A sum of squares for the transverse-field Ising model on a graph of six sites and eight bonds

Each site has a spin ½ with Pauli matrices X, Y, Z, and a string is a product of these. Enclose the lowest eigenvalue E₀ of
  (a) H = 2Z₁Z₂ + 2Z₂Z₃ + 2Z₂Z₄ + 2Z₂Z₅ + 2Z₂Z₆ + 2Z₄Z₅ + 2Z₄Z₆ + 2Z₅Z₆ − X₁ − X₂ − X₃ − X₄ − X₅ − X₆
  (b) H = Z₁Z₂ + Z₂Z₃ + 2Z₂Z₄ + 2Z₂Z₅ + 2Z₂Z₆ + 3Z₄Z₅ + 3Z₄Z₆ + 3Z₅Z₆ − X₁ − 3X₂ − X₃ − 4X₄ − 4X₅ − 4X₆

Bounds are rounded outwards (lower ones down, upper ones up). Unless stated otherwise, percentages come from the rounded numbers as printed.

(a) Giving each term its own lowest eigenvalue, E₀ ≥ −22. The aim is to write the energy as a constant plus squares A†A, whose means cannot be negative. H is unchanged by the site permutations (4 5 6), (1 3) and (4 5). Average the ground state over the group that these generate, and write ≃ between operators that then have equal means. Then H ≃ 4Z₁Z₂ + 6Z₂Z₄ + 6Z₄Z₅ − 2X₁ − X₂ − 3X₄. In A†A, two strings with real coefficients leave a cross term only if they commute, and a relative factor i reverses that. Take
  A₁ = 2 − 6X₂ + 5iZ₁Y₂ + 2iZ₂Y₃
    A₁†A₁ = 69 − 24X₂ + 60Z₁Z₂ − 24Y₂Y₃ ≃ 69 − 24X₂ + 60Z₁Z₂ − 24Y₁Y₂
  A₂ = 6 − 6X₄ + 2iZ₂Y₄ + 3iZ₄Y₅ + 3iY₄Z₆
    A₂†A₂ = 94 − 72X₄ + 24Z₂Z₄ − 36Y₄Y₅ + 36Z₄Z₆ + 12Z₂Z₆ ≃ 94 − 72X₄ + 36Z₂Z₄ − 36Y₄Y₅ + 36Z₄Z₅
  A₃ = 9Z₂ + 10Z₃ − 2iY₂ − 6iY₃
    A₃†A₃ = 221 + 180Z₂Z₃ − 36X₂ − 120X₃ + 24Y₂Y₃ ≃ 221 + 180Z₁Z₂ − 36X₂ − 120X₁ + 24Y₁Y₂
  A₄ = 3Z₂ + 3Z₄ + 3Z₅ + 3Z₆ − iY₄ − iY₅ − iY₆
    A₄†A₄ = 39 + 18Z₂Z₄ + 18Z₂Z₅ + 18Z₂Z₆ + 18Z₄Z₅ + 18Z₄Z₆ − 6X₄ + 18Z₅Z₆ − 6X₅ − 6X₆ + 2Y₄Y₅ + 2Y₄Y₆ + 2Y₅Y₆ ≃ 39 + 54Z₂Z₄ + 54Z₄Z₅ − 18X₄ + 6Y₄Y₅
Let W = A₁†A₁ + A₂†A₂ + A₃†A₃ + 6A₄†A₄, and compare it with the energy term by term:
operator | coefficient in W | in 60H
Z₁Z₂ | 60 + 180 = 240 | 240
Z₂Z₄ | 36 + 6·54 = 360 | 360
Z₄Z₅ | 36 + 6·54 = 360 | 360
X₁ | −120 | −120
X₂ | −24 − 36 = −60 | −60
X₄ | −72 + 6·(−18) = −180 | −180
Y₁Y₂ | −24 + 24 = 0 | 0
Y₄Y₅ | −36 + 6·6 = 0 | 0
1 | 69 + 94 + 221 + 6·39 = 618 | 0
So 60H ≃ W − 618. As ⟨W⟩ ≥ 0, E₀ ≥ −103/10 = −10.3.

For an upper bound, take these blocks side by side (unnormalized, with Z = 1 on ↑):
  4|↑↓↑⟩ + |↑↓↓⟩ + |↓↓↑⟩ on sites 1, 2 and 3, with ⟨X₁⟩ = ⟨X₃⟩ = 4/9, ⟨X₂⟩ = 0, ⟨Z₂⟩ = −1, ⟨Z₁Z₂⟩ = ⟨Z₂Z₃⟩ = −8/9
  3|↑↑↑⟩ + 5|↑↑↓⟩ + 5|↑↓↑⟩ + 2|↑↓↓⟩ + 5|↓↑↑⟩ + 2|↓↑↓⟩ + 2|↓↓↑⟩ on sites 4, 5 and 6, with ⟨X₄⟩ = ⟨X₅⟩ = ⟨X₆⟩ = 35/48, ⟨Z₄⟩ = ⟨Z₅⟩ = ⟨Z₆⟩ = 5/16, ⟨Z₄Z₅⟩ = ⟨Z₄Z₆⟩ = ⟨Z₅Z₆⟩ = −5/24
A term's mean is the product of its parts' means in the blocks. This gives ⟨H⟩ = 2·(−8/9) + 2·(−8/9) + 2·(−1)·(5/16) + 2·(−1)·(5/16) + 2·(−1)·(5/16) + 2·(−5/24) + 2·(−5/24) + 2·(−5/24) − 4/9 − 4/9 − 35/48 − 35/48 − 35/48 = −1405/144 ≤ −9.7569.

Hence −10.3 ≤ E₀ ≤ −9.7569, a gap of 5.6% of the trial energy's depth below the spectrum's mean (at 0). Numerically (uncertified) E₀ ≈ −10.0399, so the upper bound has 52% of the slack. Of the unrounded lower bound's slack in the ground state, in shares rounded to add up, the squares in turn hold 32%, 37%, 9%, 22%.

(b) Term by term, E₀ ≥ −34. Average as before. Then H ≃ 2Z₁Z₂ + 6Z₂Z₄ + 9Z₄Z₅ − 2X₁ − 3X₂ − 12X₄. Take
  A₁ = 3 − 3X₁ − Z₁Z₃
    A₁² = 19 − 18X₁ − 6Z₁Z₃
  A₂ = Z₁ + 3Z₂ + Z₃ − 3iY₂
    A₂†A₂ = 20 + 6Z₁Z₂ + 2Z₁Z₃ + 6Z₂Z₃ − 18X₂ ≃ 20 + 12Z₁Z₂ + 2Z₁Z₃ − 18X₂
  A₃ = Z₂ + Z₄ + Z₅ + 4Z₆ − 3iY₆
    A₃†A₃ = 28 + 2Z₂Z₄ + 2Z₂Z₅ + 8Z₂Z₆ + 2Z₄Z₅ + 8Z₄Z₆ + 8Z₅Z₆ − 24X₆ ≃ 28 + 12Z₂Z₄ + 18Z₄Z₅ − 24X₄
Let W = A₁² + 3A₂†A₂ + 9A₃†A₃:
operator | in W | in 18H
Z₁Z₂ | 3·12 = 36 | 36
Z₂Z₄ | 9·12 = 108 | 108
Z₄Z₅ | 9·18 = 162 | 162
X₁ | −18 | −36
X₂ | 3·(−18) = −54 | −54
X₄ | 9·(−24) = −216 | −216
Z₁Z₃ | −6 + 3·2 = 0 | 0
1 | 19 + 3·20 + 9·28 = 331 | 0
So 18H ≃ W − 331 − 18X₁. As ⟨W⟩ ≥ 0 and no string's mean exceeds 1 in size, E₀ ≥ (−331 − 18)/18 = −349/18 ≥ −19.3889.

For an upper bound, take these blocks side by side:
  2|↑↑↑⟩ + 2|↑↑↓⟩ + 3|↑↓↑⟩ + 2|↑↓↓⟩ + 2|↓↑↑⟩ + 3|↓↑↓⟩ + 2|↓↓↑⟩ + 2|↓↓↓⟩ on sites 1, 2 and 3, with ⟨X₁⟩ = ⟨X₂⟩ = ⟨X₃⟩ = 20/21, ⟨Z₂⟩ = 0, ⟨Z₁Z₂⟩ = ⟨Z₂Z₃⟩ = −5/21
  |↑↑↑⟩ + 2|↑↑↓⟩ + 2|↑↓↑⟩ + 2|↑↓↓⟩ + 2|↓↑↑⟩ + 2|↓↑↓⟩ + 2|↓↓↑⟩ + |↓↓↓⟩ on sites 4, 5 and 6, with ⟨X₄⟩ = ⟨X₅⟩ = ⟨X₆⟩ = 12/13, ⟨Z₄⟩ = ⟨Z₅⟩ = ⟨Z₆⟩ = 0, ⟨Z₄Z₅⟩ = ⟨Z₄Z₆⟩ = ⟨Z₅Z₆⟩ = −3/13
This gives ⟨H⟩ = −5/21 − 5/21 + 3·(−3/13) + 3·(−3/13) + 3·(−3/13) − 20/21 − 3·(20/21) − 20/21 − 4·(12/13) − 4·(12/13) − 4·(12/13) = −5021/273 ≤ −18.3919.

Hence −19.3889 ≤ E₀ ≤ −18.3919, a gap of 5.4% of the trial energy's depth below the spectrum's mean (at 0). Numerically E₀ ≈ −18.7965, so the lower bound has 59% of the slack. The squares hold 8%, 24%, 61%, and the leftover terms 7%.